Moment hierarchy for the mixed-field Ising antiferromagnet on the maple-leaf lattice with the diameters of its hexagons, J = (1, 1, 1, 1), g = 5, h = 0.6

Spins 1/2 with Pauli matrices X, Y, Z sit on the infinite maple-leaf lattice with the diameters of its hexagons. Its 2D cell has six sites (A1 to A6), and A4(1,1) is A4 shifted by (1,1) cells. Each cell's 18 bonds form four symmetry classes:
class 1, J₁ = 1: A1–A3, A1–A6, A2–A4, A2–A5, A3–A6, A4–A5 (making triangles)
class 2, J₂ = 1: A1–A2, A3–A4(1,1), A5–A6(0,−1) (making dimers)
class 3, J₃ = 1: A1–A4(1,1), A1–A5, A2–A3(−1,−1), A2–A6, A3–A5(0,1), A4–A6(0,−1) (making hexagons)
class 4, J₄ = 1: A1–A2(1,0), A3–A4(1,2), A5–A6(1,0) (diameters, making dimers)
H = Σ J ZᵢZⱼ − h Σ Xᵢ − g Σ Zᵢ counts each bond once, with g = 5 and h = 0.6. Bound the ground-state energy per site, e.

Bounds and proved ranges are rounded outwards (lower ends down, upper ends up). Gaps and percentages come from the printed numbers.

Let z₁, z₂, z₃, z₄ be the means of ⟨ZZ⟩ over each class, x that of ⟨X⟩ over the sites and m that of ⟨Z⟩ over the sites. Then e = z₁ + 0.5 z₂ + z₃ + 0.5 z₄ − 0.6 x − 5m. A site's X term anticommutes with its half of its bonds plus its Z term, of norm 8. Their squares add, so e ≥ −√(0.6² + 8²) ≥ −8.0225.

Any state bounds e from above. These repeat a unit along the given cell vectors, perhaps with commuting or disjoint gates on top, so that interval arithmetic can evaluate them on the infinite lattice.
optimized unit | repeated by | e ≤
18 unentangled spins | (1,2) (1,−1) | −2.7530
18 spins with 54 commuting gates exp(−iθSᶻSᶻ), one a bond, in local axes | (1,2) (1,−1) | −2.7555
one 16-site and one 2-site cluster | (1,2) (1,−1) | −2.7553
one 16-site and one 2-site cluster joined by four 4-site gates | (1,2) (1,−1) | −2.7560

The matrix ⟨P†Q⟩ over any list of operators is positive semidefinite in every state. A ground state averaged over symmetries keeps its energy, so entries can be equated under translations and 6 point operations, and many vanish or coincide by spin symmetries and time reversal. Optimizing over the remaining entries, or moments, is a semidefinite program, whose dual certificate is verified in interval arithmetic. The list is centred on A1, with 1 included, and reach is the sum of an operator's sites' distances from the centre, in bonds. For example, with A1, A3, A2, A5 as sites 0 to 3, the matrix's real part includes
P \ Q | Z₀ | Z₁ | Z₂ | Z₃ | iY₀
Z₀ | 1 | z₁ | z₂ | z₃ | x
Z₁ | z₁ | 1 | ⟨Z₁Z₂⟩ | ⟨Z₁Z₃⟩ | 0
Z₂ | z₂ | ⟨Z₁Z₂⟩ | 1 | z₁ | 0
Z₃ | z₃ | ⟨Z₁Z₃⟩ | z₁ | 1 | 0
iY₀ | x | 0 | 0 | 0 | 1

rung | operators added (how many) | moments | e ≥ | relative gap to −2.7560 | seconds
1 | X, Y, Z to reach 1 (21); H's own bond strings to reach 1 (6) | 98 | −2.8149 | 2.1% | <0.1
2 | X, Y, Z to reach 2 (66); H's own bond strings to reach 2 (10) | 423 | −2.8020 | 1.7% | 0.1
3 | other Pauli strings on bonds to reach 1 (48) | 1264 | −2.7664 | 0.38% | 1
4 | X, Y, Z to reach 3 (141); H's own bond strings to reach 3 (32); other Pauli strings on bonds to reach 2 (80) | 4370 | −2.7625 | 0.24% | 26

Starting from rung 3's −2.7664, each group of operators is either dropped or extended by one shell, and the extensions' gains were used to choose rung 4:
operators | e ≥ if dropped | next reach (how many) | moments | e ≥ if extended
X, Y, Z | −2.8009 | 3 (141) | 2781 | −2.7643
H's own bond strings | −2.7668 | 3 (32) | 1891 | −2.7654
other Pauli strings on bonds | −2.8020 | 2 (80) | 1970 | −2.7647
Dropping other Pauli strings on bonds costs most, 0.0356 or 342% of that rung's gap. Of the extensions that were run, that of X, Y, Z gains most, 0.0021 or 20% of that rung's gap.

Rung 4 raises the −8.0225 found by hand to −2.7625, with a separate certificate that isn't printed. So −2.7625 ≤ e ≤ −2.7560, which is 0.0030 to 0.0095 below the unentangled state's −2.7530. Minimizing and maximizing a mean under rung 3 and e ≤ −2.7560 bounds it too.
symmetry-averaged mean | rung 4, uncertified | best trial state | proved range
z₁ | −0.195 | −0.218 | −0.276 to −0.066
z₂ | −0.182 | −0.205 | −0.267 to −0.051
z₃ | −0.208 | −0.231 | not run
z₄ | −0.209 | −0.231 | not run
x | 0.336 | 0.302 | not run
m | 0.392 | 0.382 | 0.351 to 0.456
ZZ on A1–A4 (2 steps) | 0.824 | not run | 0.614 to 0.926
ZZ on A1–A3(0,−1) (2 steps) | 0.810 | not run | 0.506 to 0.925
ZZ on A1–A1(0,1) (3 steps) | −0.180 | not run | −0.330 to 0.085
ZZ on A1–A2(0,1) (3 steps) | −0.193 | not run | not run
ZZ on A1–A6(0,1) (4 steps) | 0.813 | not run | not run

At other values of h, rung 3 and a state with commuting gates, its repeating unit and angles chosen afresh for each row, give these bounds, beside some of the rung's uncertified means:
h | e ≥ | e ≤ | relative gap | x | ZZ on A1–A4
0 | −2.6667 | −2.5833 | 3.2% | 0.00 | 1.00
0.2 | −2.6769 | −2.5956 | 3.1% | 0.10 | 0.98
0.4 | −2.7094 | −2.7060 | 0.13% | 0.22 | 0.92
0.8 | −2.8484 | −2.8254 | 0.81% | 0.47 | 0.68
1 | −2.9525 | −2.9154 | 1.3% | 0.57 | 0.55
1.4 | −3.2071 | −3.1529 | 1.7% | 0.69 | 0.42